Random pinning in a harmonic Lieb lattice: the zero-point energy

Atoms of mass 1 on the infinite Lieb lattice (A sites at the corners of squares and B sites on their edges) have one displacement x each. An A site (1/3 of all) has 4 neighbours, and a B site has 2 neighbours. A bond costs ½K(x_i − x_j)², with K = 1, and each site has a tether 2x². Independently, with probability 1/3, each tether has its stiffness multiplied by 4.
Bound the quantum ground-state energy per atom, e, with ħ = 1.

Bounds and ranges, including those in percent, are rounded outwards (lower ends down, upper ends up). Gaps and other percentages come from the printed bounds.

Let ξ = 1 or 4 be the factor on a tether's stiffness, so that ξ_k = ⟨ξᵏ⟩ = 2, 6, 22, 86. With D the force-constant matrix in mass-weighted coordinates, e = ½ tr √D per atom. This is 1.278469 to 1.278470 if every ξ = 1, and 2.157544 to 2.157545 if every ξ = 4. It is jointly concave in the ξ's and, as a trace norm, jointly convex in their square roots. By Jensen's inequality, the uniform crystal with ξ = 2 gives e ≤ 1.6268, and that with ξ = 16/9 = ⟨√ξ⟩² gives e ≥ 1.5564. Raising one ξ lowers D^(−1/2), and with it the slope of e in any other, so e is also concave in the probability. Two pure domains thus give e ≥ 2/3 × 1.278469 + 1/3 × 2.157544 ≥ 1.5714.

At most μ₀ = 1 mode per atom can have ω > 0. The moments μ_k = tr Dᵏ per atom are sums over closed walks on the atoms. Staying has the weight (4 + 4ξ)/m on A and (2 + 4ξ)/m on B, and stepping along a bond −K/m. Using one tether j times brings a factor ξ_j:
μ₁ = 8/3 + 4ξ₁ = 32/3
μ₂ = 32/3 + (64/3)ξ₁ + 16ξ₂ = 448/3
μ₃ = 152/3 + 128ξ₁ + 128ξ₂ + 64ξ₃ = 7448/3
μ₄ = 776/3 + (2432/3)ξ₁ + (2816/3)ξ₂ + (256/3)ξ₁² + (2048/3)ξ₃ + 256ξ₄ = 44888

Now 2e sums ω over the modes, and μ_k sums ω²ᵏ. By Hölder's inequality, e ≤ ½√(μ₀μ₁) ≤ 1.6330 and e ≥ ½√(μ₁³/μ₂) ≥ 1.4253. Polynomials that are nonnegative for ω ≥ 0 and have no odd power beyond ω, summed over the modes, do better:
(ω − 3)²(ω − 4)²(ω² + 14ω + 61) = ω⁶ − 62ω⁴ + 2245ω² − 8232ω + 8784 ≥ 0, so 16464e ≤ 8784μ₀ + 2245μ₁ − 62μ₂ + μ₃, or e ≤ 1.5765.
ω(ω − 3)²(ω − 4)²(61ω³ + 854ω² + 4309ω + 8232) = 61ω⁸ − 3194ω⁶ + 64621ω⁴ − 762480ω² + 1185408ω ≥ 0, so 2370816e ≥ 762480μ₁ − 64621μ₂ + 3194μ₃ − 61μ₄, or e ≥ 1.5498.

Such polynomials with n double roots need the moments up to μ_2n, and the best roots are Gauss nodes. The moments are exact, from an expansion in the fluctuations of ξ with the listed number of terms.
n | μ_2n/μ_(2n−1) | terms | e ≥ | e ≤ | gap/upper bound | seconds from n − 1 to n
2 | 18.1 | 32 | 1.5631 | 1.5737 | 0.67% | 0.003
3 | 19.1 | 92 | 1.57057 | 1.57235 | 0.11% | 0.003
4 | 19.5 | 248 | 1.572111 | 1.572193 | 0.0052% | 0.005
5 | 19.7 | 640 | 1.572167 | 1.572186 | 0.0012% | 0.007
6 | 19.9 | 1621 | 1.572183 | 1.572185 | 0.00013% | 0.01
In all, 1.572183 ≤ e ≤ 1.572185.

The random mixture lies 0.043% to 0.044% above two pure domains. At other probabilities, with n = 13:
probability | μ₁ | μ₂ | e ≥ | e ≤ | excess over domains
0.1 | 118/15 | 78.4 | 1.366658 | 1.366659 | 0.020% to 0.021%
0.25 | 29/3 | 124 | 1.498821 | 1.498822 | 0.038% to 0.039%
0.5 | 38/3 | 200 | 1.718779 | 1.718780 | 0.044% to 0.046%
0.75 | 47/3 | 276 | 1.938351 | 1.938352 | 0.029% to 0.030%
0.9 | 262/15 | 321.6 | 2.069912 | 2.069913 | 0.013% to 0.014%